He₂³⁺ at a bond length of 2 in a spheroidal cavity and in an electric field: a lower bound from the local energy, built term by term

An electron moves around two fixed nuclei on the z axis: A, of charge 2, at z = −1, and B, of charge 2, at z = 1. Its distances are a from A and b from B. An electric field of −5 is parallel to z. A hard wall confines it to a + b ≤ 4. E is the ground-state energy. In atomic units, without the constant Coulomb energy between A and B,
  H = −∇²/2 + V, with V = −2/a − 2/b − 5z.
A large variational calculation gives E ≈ −7.51093 (computed). The task is to prove a lower bound without a basis set.

The configurations are |a − b| ≤ 2 ≤ a + b ≤ 4. Let c = (a² + b² − 4)/(2ab), the cosine of the angle between the directions to A and B. Also z = (a² − b²)/4. The lowest state is unique and has no nodes, so it is a function of a and b. With Δ = ∇²,
  |∇a|² = 1, |∇b|² = 1, ∇a·∇b = c, Δa = 2/a, Δb = 2/b.

The local energy of φ = exp(−S) is
  W = Hφ/φ = V + ΔS/2 − |∇S|²/2.
For any state ψ of this form, integration by parts gives ⟨ψ|H − W|ψ⟩ = ∫|∇ψ − ψ∇φ/φ|²/2 ≥ 0, so E ≥ inf W (Barta's inequality). Here S must be finite inside the region. It may have cusps, but no kink across a surface, which would add a delta function to W. W is concave in the coefficients of S, so optimizing them is a convex problem with one constraint for each configuration, and only a few constraints are active. Adding a multiple of f to S changes W at the rate Δf/2 − ∇S·∇f. It can raise the best bound by at most its coefficient times the sum of these rates, weighted by the active constraints' Lagrange multipliers. Limits are for ε → 0⁺. Where W diverges, the constraint is that its leading coefficient is not negative, and the rates are those of that coefficient. The rates use the printed coefficients. Multipliers and optimized values are only computed. The multipliers add up to 1, apart from those where W diverges, and negligible ones are left out. “Proved” means that W ≥ the bound, with its denominators cleared, was verified rigorously for all configurations by Bernstein subdivision. Proved bounds are rounded down, and the gaps and their percentages come from the bounds and E as printed.

Start with S = αa + βb + γ ln(4 − a − b), for which
  W = (α − 2)/a + (β − 2)/b − 5z − γ/(a(4 − a − b)) − γ/(b(4 − a − b)) − γ/(4 − a − b)² − γc/(4 − a − b)² − (α − γ/(4 − a − b))²/2 − (β − γ/(4 − a − b))²/2 − c(α − γ/(4 − a − b))(β − γ/(4 − a − b)).
With γ = −0.07, β = 2 and α = 2, E ≥ −17.4 is proved, which leaves a gap of 9.9 to the computed E.
At the optimum, the active constraints are:
  (1) a = 2.83, b = 0.83 (on the axis, on the side of B): multiplier 1
  (2) a = ε, b = 2 + ε (at A): εW → α − γ/2 − 2, multiplier 4
  (3) a = 2 + ε, b = ε (at B): εW → β − γ/2 − 2, multiplier 3.1
Constraint (1) lies on a = 2 + b, where
  W = (β − 2)/b − 5(1 + b) − γ/(2b(1 − b)) − γ/(2(1 − b)(2 + b)) − γ/(2(1 − b)²) + (α − 2)/(2 + b) − (α + β − γ/(1 − b))²/2.

Each new term comes from a scan of simple ones, with constants sized from the variational wave function. Every candidate in turn is added, with all the coefficients roughly optimized, and one is picked by how much of the gap it closes, with a penalty for a long Δf. The other candidates shown are sampled afterwards, favouring those that gain, but leaving out any that beat it or nearly tie. Pairs of the candidates shown are tried too, though some may be skipped. A pair is kept only if it looks clearly better than those tried that include the term picked and have no tiny coefficient. The search also tries dropping a term that it added earlier, or changing any constant in it. These tries are reported only when they are adopted.

Round 1. About 55 candidates are tried for a term δf, including these:
  f = ln(3 − a + b), Δf = −2/(a(3 − a + b)) + 2/(b(3 − a + b)) + 2(c − 1)/(3 − a + b)².
  f = ln(a² + b²), Δf = 4(4 + a² + b²)/(a² + b²)².
  f = a²/(5 + a²), Δf = 6/(5 + a²) − 14a²/(5 + a²)² + 8a⁴/(5 + a²)³.
  f = (a − b)⁴, Δf = 8(a − b)³/a − 8(a − b)³/b + 24(1 − c)(a − b)².
  f = ln(5 − a − b), Δf = −2/(a(5 − a − b)) − 2/(b(5 − a − b)) − 2(1 + c)/(5 − a − b)².
  f = ln(20 + a² + b²), Δf = 4(64 + a² + b²)/(20 + a² + b²)².
  f = ln(2 + a), Δf = 2/(a(2 + a)) − 1/(2 + a)².
With all the coefficients optimized again:
  f | rates at (1), (2), (3) | weighted sum | best δ | bound
  ln(3 − a + b) | 0.85, −0.2, 1 | 3.2 | 3.6 | −10.5
  ln(a² + b²) | −3.4, 0, 0 | −3.4 | −2.5 | −10.2
  a²/(5 + a²) | −0.72, 0, 0 | −0.72 | −11 | −9.8
  (a − b)⁴ | −27, −32, −32 | −250 | −0.044 | −9.9
  ln(5 − a − b) | 4.3, −0.33, −0.33 | 2.0 | 5.0 | −14.4
  ln(20 + a² + b²) | −0.95, 0, 0 | −0.95 | −15 | −8.5
  ln(2 + a) | −0.86, 0.5, 0 | 1.1 | 14 | −8.2
Keep ln(2 + a), so that S = αa + βb + γ ln(4 − a − b) + δ ln(2 + a).
With δ = 15, γ = −0.93, β = 1.8 and α = −4.85, E ≥ −8.21 is proved, which leaves a gap of 0.70.
At the optimum, the active constraints are:
  (1) a = 2.43, b = 0.66 (on the side of B): multiplier 0.707
  (2) a = 1.815, b = 0.185 (between A and B, on the side of B): multiplier 0.29
  (3) a = 0.95, b = 2.95 (on the axis, on the side of A): multiplier 0.003
Constraint (2) lies on a = 1 + 0.5ℓ, b = 1 − 0.5ℓ for some ℓ, where
  W = −5ℓ/2 + (2α − γ − 4)/(2 + ℓ) + 2δ/((2 + ℓ)(3 + 0.5ℓ)) + (2β − γ − 4)/(2 − ℓ) − δ/(2(3 + 0.5ℓ)²) − (α − β + δ/(3 + 0.5ℓ))²/2.

Round 2. About 45 candidates are tried for a term ηf, including these:
  f = ab, Δf = 2a/b + 2b/a + 2c.
  f = ln(3 + ab), Δf = −(12 − 9a² − 9b² − a³b − ab³)/(ab(3 + ab)²).
  f = (a − b)³, Δf = −6a²/b + 30a + 6b²/a − 30b − 12ac + 12bc.
  f = ln(0.1 + b²), Δf = 6/(0.1 + b²) − 4b²/(0.1 + b²)².
With all the coefficients optimized again:
  f | rates at (1), (2), (3) | weighted sum | best η | bound
  ab | −2.5, 4.5, −76 | −0.69 | −0.22 | −8.09
  ln(3 + ab) | −0.74, 1.2, −13 | −0.21 | −1.3 | −7.97
  (a − b)³ | 0.79, 24, 8.6 | 7.5 | 0.057 | −7.87
  ln(0.1 + b²) | −3.6, 11, −14 | 0.60 | 0.077 | −8.17
Keep (a − b)³, so that S = αa + βb + γ ln(4 − a − b) + δ ln(2 + a) + η(a − b)³.
With η = 0.057, δ = 18, γ = −0.93, β = 2.22 and α = −6.25, E ≥ −7.89 is proved, which leaves a gap of 0.38.
At the optimum, the active constraints are:
  (1) a = 2.5, b = 0.5 (on the axis, on the side of B): multiplier 0.525
  (2) a = 1.715, b = 0.285 (between A and B, on the side of B): multiplier 0.18
  (3) a = 2.34, b = 0.57 (on the side of B): multiplier 0.16
  (4) a = 1.78, b = 0.42 (on the side of B): multiplier 0.13
  (5) a = 0.95, b = 2.95 (on the axis, on the side of A): multiplier 0.005
Constraint (5) lies on a = b − 2, where
  W = −δ/(2b²) + (β − 12η − 2)/b + 5(b − 1) − γ/(2b(3 − b)) − γ/(2(3 − b)(b − 2)) − γ/(2(3 − b)²) + δ/(b(b − 2)) + (α + 12η − 2)/(b − 2) − (δ/b + α + β − γ/(3 − b))²/2.

Round 3. About 40 candidates are tried for a term ζf, including these:
  f = ln(2 + a² + b²), Δf = 4(10 + a² + b²)/(2 + a² + b²)².
  f = ln(5 + a² + b²), Δf = 4(19 + a² + b²)/(5 + a² + b²)².
  f = ab/(3 + ab), Δf = −3(12 − 9a² − 4ab − 9b² + a³b + ab³)/(ab(3 + ab)³).
  f = ab/(1 + a + b), Δf = 2a/(b(1 + a + b)) + 2b/(a(1 + a + b)) + 2c/(1 + a + b) − 2a(2 + c)/(1 + a + b)² − 2b(2 + c)/(1 + a + b)² + 4ab(1 + c)/(1 + a + b)³.
  f = ln(a² + b²).
With all the coefficients optimized again:
  f | rates at (1), (2), (3), (4), (5) | weighted sum | best ζ | bound
  ln(2 + a² + b²) | −0.84, 2.7, −0.38, 1.7, −14 | 0.14 | 0.76 | −7.83
  ln(5 + a² + b²) | −0.57, 1.7, −0.22, 1.1, −11 | 0.060 | 0.80 | −7.85
  ab/(3 + ab) | −0.23, 0.10, −0.34, −0.17, −7.0 | −0.21 | −0.30 | −7.84
  ab/(1 + a + b) | −0.021, 0.11, −0.26, −0.26, −11 | −0.12 | −0.75 | −7.83
  ln(a² + b²) | −1.2, 4.3, −0.63, 2.5, −16 | 0.29 | 0.42 | −7.80
Keep ln(a² + b²), so that S = αa + βb + γ ln(4 − a − b) + δ ln(2 + a) + η(a − b)³ + ζ ln(a² + b²).
With ζ = 0.4, η = 0.049, δ = 12.4, γ = −0.98, β = 2.1 and α = −5.2, E ≥ −7.81 is proved, which leaves a gap of 0.30.
At the optimum, the active constraints are:
  (1) a = 2.41, b = 0.61 (on the side of B): multiplier 0.709
  (2) a = 1.77, b = 0.54 (on the side of B): multiplier 0.22
  (3) a = 1.74, b = 0.26 (between A and B, on the side of B): multiplier 0.07
  (4) a = 0.974, b = 2.974 (on the axis, on the side of A): multiplier 0.001
  (5) a = 2 + ε, b = ε (at B): εW → β − γ/2 − 12η − 2, multiplier 0.62
  (6) a = ε, b = 2 + ε (at A): εW → α − γ/2 + δ/2 + 12η − 2, multiplier 0.02

Round 4. About 35 candidates are tried for a term κf, including these:
  f = ab.
  f = b²/(0.3 + b²), Δf = 6/(0.3 + b²) − 14b²/(0.3 + b²)² + 8b⁴/(0.3 + b²)³.
  f = b²/(0.1 + b²), Δf = 6/(0.1 + b²) − 14b²/(0.1 + b²)² + 8b⁴/(0.1 + b²)³.
  f = (a − b)⁶, Δf = 12(a − b)⁵/a − 12(a − b)⁵/b + 60(1 − c)(a − b)⁴.
  f = (a − b)⁵, Δf = 10(a − b)⁴/a − 10(a − b)⁴/b + 40(1 − c)(a − b)³.
With all the coefficients optimized again:
  f | rates at (1), (2), (3), (4), (5), (6) | weighted sum | best κ | bound
  ab | −1.35, −0.866, 1.46, −150, 2, 2 | 0.085 | no gain (meaning under about 1% of what is left to gain)
  b²/(0.3 + b²) | −1.3, −1.7, 1.6, −0.84, 0, 0 | −1.2 | −0.14 | −7.752
  b²/(0.1 + b²) | −1.3, −2.0, −0.54, −0.29, 0, 0 | −1.4 | −0.0070 | −7.789
  (a − b)⁶ | 39, 140, 400, −130, −190, −190 | −35 | −0.00022 | −7.791
  (a − b)⁵ | 11, 83, 190, 55, −80, 80 | −8.6 | −0.00097 | −7.791
Keep b²/(0.3 + b²), so that S = αa + βb + γ ln(4 − a − b) + δ ln(2 + a) + η(a − b)³ + ζ ln(a² + b²) + κb²/(0.3 + b²).
With κ = −0.1, ζ = 0.5, η = 0.053, δ = 12.5, γ = −0.97, β = 2.214 and α = −5.33, E ≥ −7.77 is proved, which leaves a gap of 0.26.
At the optimum, the active constraints are:
  (1) a = 2.53, b = 0.53 (on the axis, on the side of B): multiplier 0.4685
  (2) a = 1.99, b = 0.8 (on the side of B): multiplier 0.35
  (3) a = 1.85, b = 0.15 (between A and B, on the side of B): multiplier 0.18
  (4) a = 0.97, b = 2.97 (on the axis, on the side of A): multiplier 0.001
  (5) a = 0.03, b = 2.03 (on the axis, on the side of A): multiplier 0.0005

Round 5. About 30 candidates are tried for a term νf, including these:
  f = ab/(a + b), Δf = −2(4ab − a⁴ − a³b − ab³ − b⁴)/(ab(a + b)³).
  f = ab/(3 + ab).
  f = 1/(a + b), Δf = −8/(ab(a + b)³).
  f = b², Δf = 6.
  f = ln(4.5 − a − b), Δf = −2/(a(4.5 − a − b)) − 2/(b(4.5 − a − b)) − 2(1 + c)/(4.5 − a − b)².
With all the coefficients optimized again:
  f | rates at (1), (2), (3), (4), (5) | weighted sum | best ν | bound
  ab/(a + b) | −0.316, −0.901, 2.83, −20.7, 27.5 | 0.039 | no gain
  ab/(3 + ab) | −0.40, −0.49, 1.6, −11, 19 | −0.072 | −0.58 | −7.718
  1/(a + b) | 0.34, 0.22, −1.8, 4.3, −5.4 | −0.086 | −0.54 | −7.728
  b² | 0.805, −1.43, 2.16, −198, −15.4 | 0.060 | no gain
  ln(4.5 − a − b) | 0.33, 0.078, −2.9, 110, −10 | −0.24 | −0.32 | −7.728
Some of their pairs, including the one that looked best, as νf + τg:
  f | g | best ν, τ | bound
  ab/(a + b) | b² | −0.15, −0.051 | −7.751
  ab/(3 + ab) | 1/(a + b) | −0.64, −0.55 | −7.680
  1/(a + b) | ln(4.5 − a − b) | −1.1, −1.0 | −7.630
  1/(a + b) | b² | −0.83, 0.11 | −7.717
Keep 1/(a + b) and ln(4.5 − a − b), so that S = αa + βb + γ ln(4 − a − b) + δ ln(2 + a) + η(a − b)³ + ζ ln(a² + b²) + κb²/(0.3 + b²) + ν/(a + b) + τ ln(4.5 − a − b).
With τ = −1, ν = −1.1, κ = −0.06, ζ = 0.5, η = 0.051, δ = 12.2, γ = −0.756, β = 1.584 and α = −5.73, E ≥ −7.636 is proved, which leaves a gap of 0.13.

In all, S = −5.73a + 1.584b − 0.756 ln(4 − a − b) + 12.2 ln(2 + a) + 0.051(a − b)³ + 0.5 ln(a² + b²) − 0.06b²/(0.3 + b²) − 1.1/(a + b) − ln(4.5 − a − b)
gives E ≥ −7.636. The gap is 1.3% of the first one. Optimized, all the terms give −7.630, and leaving out one that was added earlier would give:
  without ln(2 + a): −8.54
  without (a − b)³: −7.96
  without ln(a² + b²): −7.72
  without b²/(0.3 + b²): −7.673
  without 1/(a + b): −7.73